Ground-state phase diagram of the Ising model on the two-sublattice honeycomb lattice

The infinite two-sublattice honeycomb lattice consists of the integer points (x, y) with x − y ≡ 1 (type A) or 2 (type B) mod 3, with metric R² = x² + xy + y². Each site has a spin σ = ±1, and H = Σ J σᵢσⱼ − Σ h σᵢ, counting each pair once, with couplings labelled by symmetry class.

class | R² | example | pairs per site
1 | 1 | (1,0) to (0,1), A–B | 3/2
2 | 3 | (1,0) to (0,2), A–A | 3/2

Bound the ground-state energy per site, E₀, for all real J₁, J₂, h_A and h_B.

With spatial averages M = ⟨σ⟩ and C = ⟨σᵢσⱼ⟩, the energy per site is E = −(1/2)h_A M_A − (1/2)h_B M_B + (3/2)J₁C₁ + (3/2)J₂C₂. An inequality that holds in every state of a small cluster can be averaged over all the cluster's symmetry images. That makes it a linear constraint on these moments in any configuration, periodic or not. Below, a, b, c, … are the values on a cluster's sites, in order, and brackets give the classes of their pairs. A star marks the image under reversal of all spins.

On the pair a (1,0), b (0,2) [types AA; in class 2], L₁ = ⟨(1−a)(1−b)⟩ = 1 − 2M_A + C₂ ≥ 0.
On (1,0), (0,1) [types AB; in class 1], L₂ = ⟨(1−a)(1−b)⟩ = 1 − M_A − M_B + C₁ ≥ 0.
On the sites of L₂, L₃ = ⟨(1−a)(1+b)⟩ = 1 − M_A + M_B − C₁ ≥ 0.
On the triangle a (1,0), b (0,1), c (0,2) [types ABA; ab, bc in class 1; ac in 2], ⟨(a−b+c)²⟩ = 3 − 4C₁ + 2C₂ ≥ 1, as the sum is odd, so L₄ = 1 − 2C₁ + C₂ ≥ 0.
On (1,0), (−1,1), (0,2) [types AAA; all pairs in class 2], (a+b+c)² ≥ 1 gives L₅ = 1 + 3C₂ ≥ 0.
On the sites of L₄, (a+b+c)² ≥ 1 gives L₆ = 1 + 2C₁ + C₂ ≥ 0.
On the centred triangle a (1,0), b (−1,1), c (0,1), d (0,2) [types AABA; ac, bc, cd in 1; ab, ad, bd in 2], ⟨(a+b+c+d−1)²⟩ = 5 − 6M_A − 2M_B + 6C₁ + 6C₂ ≥ 1, so L₇ = 2 − 3M_A − M_B + 3C₁ + 3C₂ ≥ 0.
On the sites of L₇, ⟨(a+b−c+d−1)²⟩ = 5 − 6M_A + 2M_B − 6C₁ + 6C₂ ≥ 1, so L₈ = 2 − 3M_A + M_B − 3C₁ + 3C₂ ≥ 0.

These and their starred images, with the obvious 1 − C₂ ≥ 0, enclose a polytope with 8 vertices, listed here up to reversal. As E is linear, its least value at a vertex bounds E₀ from below.

vertex | k with Lₖ = 0 | M_A | M_B | C₁ | C₂ | E
I | 1, 2, 3, 3*, 4, 8 | 1 | 1 | 1 | 1 | (3J₁ + 3J₂ − h_A − h_B)/2
II | 1, 2, 2*, 3, 6, 7 | 1 | −1 | −1 | 1 | (3J₂ + h_B − 3J₁ − h_A)/2
III | 1, 2, 3*, 4, 5, 7, 8, 8* | 1/3 | 1 | 1/3 | −1/3 | (3J₁ − 3J₂ − h_A − 3h_B)/6
IV | 1*, 2, 3*, 5, 6, 7, 7*, 8* | −1/3 | 1 | −1/3 | −1/3 | (h_A − 3J₁ − 3J₂ − 3h_B)/6

Periodic structures realize these:
I: σ = +1 everywhere.
II: σ = +1 on type A and σ = −1 on type B.
III: σ = −1 only at (1,0), with periods (3,0), (0,3) (6-site √3×√3 cell).
IV: σ = −1 only at (1,0), (0,2), with periods (3,0), (0,3) (6-site √3×√3 cell).

As all 8 are realized, the bound is always exact. A realized vertex is a ground state wherever no adjacent vertex (in brackets) is lower, for example:
II: 3J₁ ≥ h_B (I), 3J₁ + h_A ≥ 0 (I*), h_A ≥ h_B (II*), 6J₁ + h_A ≥ 6J₂ + 3h_B (III), 3J₁ + 2h_A ≥ 6J₂ + 3h_B (IV), 3J₁ + h_A ≥ 6J₂ (IV*).
III: 3J₁ + 6J₂ ≥ h_A (I), 3J₁ + 6J₂ + 2h_A + 3h_B ≥ 0 (I*), 6J₂ + 3h_B ≥ 6J₁ + h_A (II), h_A + 3h_B ≥ 0 (III*), h_A ≥ 3J₁ (IV), h_B ≥ J₁ (IV*).
IV: 6J₁ + 6J₂ + h_A + 3h_B ≥ 0 (I*), 6J₂ + 3h_B ≥ 3J₁ + 2h_A (II), 6J₂ + h_A ≥ 3J₁ (II*), 3J₁ ≥ h_A (III), J₁ + h_B ≥ 0 (III*), 3h_B ≥ h_A (IV*).

The last table starts from the box in which each moment has its own range, and admits the Lₖ by cluster size. It counts the region's vertices and those that a structure realizes. The searches whose results were kept took under 0.01 s, with candidate clusters and inequalities already listed.

inequalities | vertices | realized | relative volume
none | 16 | 4 | 6.75
up to 2 sites | 8 | 4 | 1.41
up to 3 sites | 12 | 8 | 1.06
up to 4 sites | 8 | 8 | 1.00